Choosing moments to bound the energy of a seven-site cluster with nine bonds in the Hubbard model

The seven sites have one orbital each, and the nine bonds are 1–2–3–4–5, 6–7, 1–4, 2–5, 2–7 and 4–6. The Hamiltonian is H = −t Σ hᵢⱼ + U Σ nᵢ↑nᵢ↓, where hᵢⱼ = Σσ (c†ᵢσ cⱼσ + h.c.) hops along a bond. Here t = 1 and U = 4, so energies are in units of t.

E₀ is the lowest energy of this finite lattice model with seven electrons. Which of 10 families of constraints raise a lower bound on it most?

Bounds are rounded outwards (lower ones down, upper ones up), and in the table of candidates, shares between 1.5% and 2% are rounded down. Unless stated otherwise, gaps and percentages come from the printed numbers.

The one-electron levels are −2.752, −0.841, −0.618, 0 (twice), 1.618 and 2.593, so seven free electrons leave an open shell, with one in the two orbitals at 0, at a total of −8.42. With the interaction, the best determinant found gives E₀ ≤ −3.444, and a Lanczos vector of spin 1/2 over 1225 determinants gives E₀ ≤ −4.045. Their difference, 0.601, serves as the correlation energy.

A ground state chosen with total Sᶻ = ½ makes the matrix ⟨A†B⟩ positive semidefinite for A, B in any list of operators, and has ⟨A†(Σnᵢ − 7)⟩ = ⟨A†(Sᶻ − ½)⟩ = 0, so the least ⟨H⟩ under these conditions is a lower bound. The first list has 1, cᵢσ, nᵢ, nᵢ↑nᵢ↓, cᵢ↑cᵢ↓, the spins Sᵢ and their adjoints. Averaging over the 12 permutations of the sites that preserve H leaves 91 unknown moments, and the bound is −7.816. No state has the optimal moments found. They make site 6 empty, single and double with probabilities p₀ = 0.000, p₁ = 1.000 and p₂ = 0.000, for which Cauchy–Schwarz limits √(⟨h₄₆⟩² + ⟨h₆₇⟩²) to √(8p₁)(√p₀ + √p₂) = 0.00, yet they have √(0.923² + 1.453²) = 1.72.

At site 2 the equations of motion are
  [c₂↑, H] = −c₁↑ − c₃↑ − c₅↑ − c₇↑ + 4n₂↓c₂↑,
  [n₂↓c₂↑, H] = 4n₂↓c₂↑ − (n₂↓c₁↑ − S⁻₂c₁↓ + c†₁↓c₂↑c₂↓) − (n₂↓c₃↑ − S⁻₂c₃↓ + c†₃↓c₂↑c₂↓) − (n₂↓c₅↑ − S⁻₂c₅↓ + c†₅↓c₂↑c₂↓) − (n₂↓c₇↑ − S⁻₂c₇↓ + c†₇↓c₂↑c₂↓).
They suggest some of these 10 candidates, each taken together with adjoints, spin-rotated images and i ↔ j:
- Hubbard operators: nᵢ↓cᵢ↑ on the 7 sites
- bond hops: c†ᵢσ cⱼσ′ on the 9 bonds
- bond pairs: cᵢσ cⱼσ′ on the 9 bonds
- spin-dressed electrons: Sᶻᵢcⱼ↑ + S⁻ᵢcⱼ↓ on the 9 bonds
- pair-dressed holes: c†ⱼ↓cᵢ↑cᵢ↓ on the 9 bonds
- spin twists: Sᵢ×Sⱼ on the 9 bonds
- distant spin dressings: Sᶻᵢcₖ↑ + S⁻ᵢcₖ↓ on the 12 pairs i, k two bonds apart
- distant pair dressings: c†ₖ↓cᵢ↑cᵢ↓ on the 12 pairs i, k two bonds apart
- two-site density matrices: ρ ⪰ 0 on the 9 bonds
- stationarity conditions: ⟨[H, A†B]⟩ = 0, true of any eigenstate, for A and B of the form cᵢ↑ or nᵢ↓cᵢ↑

Each round tries every candidate left. The table gives the share of the remaining gap that it closes, and the best is kept. A row ends when its family is kept. We stop after six rounds. Figures for sets whose bounds aren't printed use unrounded values.

candidate | round 1 | round 2 | round 3 | round 4 | round 5 | round 6
Hubbard operators | 75%
bond hops | 55% | 0.1% | 9% | 1.5% | 3% | 3%
bond pairs | 47% | 0% | <0.1% | 0% | <0.1% | 2%
spin-dressed electrons | 0% | 68%
pair-dressed holes | 34% | 4% | 3% | 3% | 26%
spin twists | 0% | 0% | 10% | 0% | 0% | 0%
distant spin dressings | 0% | 42% | 67%
distant pair dressings | 1.7% | 4% | 2% | 4%
two-site density matrices | 34% | <0.1% | 1% | 1% | 1% | 0%
stationarity conditions | 0% | <0.1% | 1.7% | 1% | 1% | 3%

round | added | moments | largest block | seconds for the kept set | E₀ ≥ | gap/correlation energy
1 | Hubbard operators | 127 | 11 | 0.06 | −4.992 | 158%
2 | spin-dressed electrons | 255 | 15 | 0.2 | −4.347 | 50%
3 | distant spin dressings | 492 | 25 | 0.6 | −4.145 | 17%
4 | distant pair dressings | 753 | 35 | 1.1 | −4.141 | 16%
5 | pair-dressed holes | 949 | 42 | 1.7 | −4.116 | 12%
6 | bond hops | 1001 | 42 | 2.2 | −4.114 | 11%

The spin-dressed electrons work together with the Hubbard operators: they raise the bound by under 0.001 in round 1, but by 0.645 in round 2. Once the Hubbard operators are in, the gain from bond hops falls from 2.089 to 0.001. Leaving one family out of the final set multiplies its gap by 8.3 (Hubbard operators), 5.2 (spin-dressed electrons), 3.2 (distant spin dressings), 1.38 (distant pair dressings), 1.37 (pair-dressed holes) and 1.03 (bond hops).

Here are some uncertified moments of the optima found, beside the symmetry-averaged trial state's. Spin correlations are left out where the energy needn't fix them yet.

moment | round 1 | round 2 | round 6 | trial state
⟨n₁⟩ | 0.994 | 0.993 | 1.004 | 1.008
⟨n₂⟩ | 1.006 | 1.000 | 0.985 | 0.973
⟨n₆⟩ | 1.002 | 1.010 | 1.010 | 1.015
⟨n₁↑n₁↓⟩ | 0.047 | 0.056 | 0.064 | 0.066
⟨n₂↑n₂↓⟩ | 0.113 | 0.108 | 0.099 | 0.090
⟨n₆↑n₆↓⟩ | 0.083 | 0.097 | 0.095 | 0.102
⟨h₁₂⟩ | 0.713 | 0.660 | 0.666 | 0.675
⟨h₂₇⟩ | 0.891 | 0.782 | 0.630 | 0.489
⟨h₆₇⟩ | 1.058 | 1.127 | 1.184 | 1.351
⟨S₁·S₂⟩ | – | −0.274 | −0.265 | −0.303
⟨S₂·S₇⟩ | – | −0.255 | −0.141 | −0.047
⟨S₆·S₇⟩ | – | −0.459 | −0.486 | −0.549

With the multipliers checked in interval arithmetic, the families kept give −4.114 ≤ E₀ ≤ −4.045. For other values of U, here is the bracket with the first list and Hubbard operators, and the share of it that one more family closes.

U | −8 | −2 | 1 | 2 | 8 | 16
E₀ ≤ | −28.027 | −12.427 | −6.753 | −5.528 | −2.490 | −1.348
E₀ ≥ | −29.566 | −12.895 | −7.005 | −6.233 | −3.399 | −1.966
bond hops | 0.5% | 4% | 1% | 2% | 0% | 0%
bond pairs | 0% | 0% | 0% | 0% | 0% | 0%
spin-dressed electrons | 9% | 14% | 67% | 64% | 73% | 79%
pair-dressed holes | 20% | 28% | 4% | 4% | 3% | 2%
spin twists | 0% | 0% | 0% | 0% | 0% | 0%
distant spin dressings | 13% | 24% | 60% | 49% | 30% | 15%
distant pair dressings | 17% | 32% | 15% | 8% | 2% | 0.2%
two-site density matrices | 17% | 8% | 0% | 0.2% | 0% | 0%
stationarity conditions | 1% | 3% | 1% | <0.1% | 0.2% | 0.3%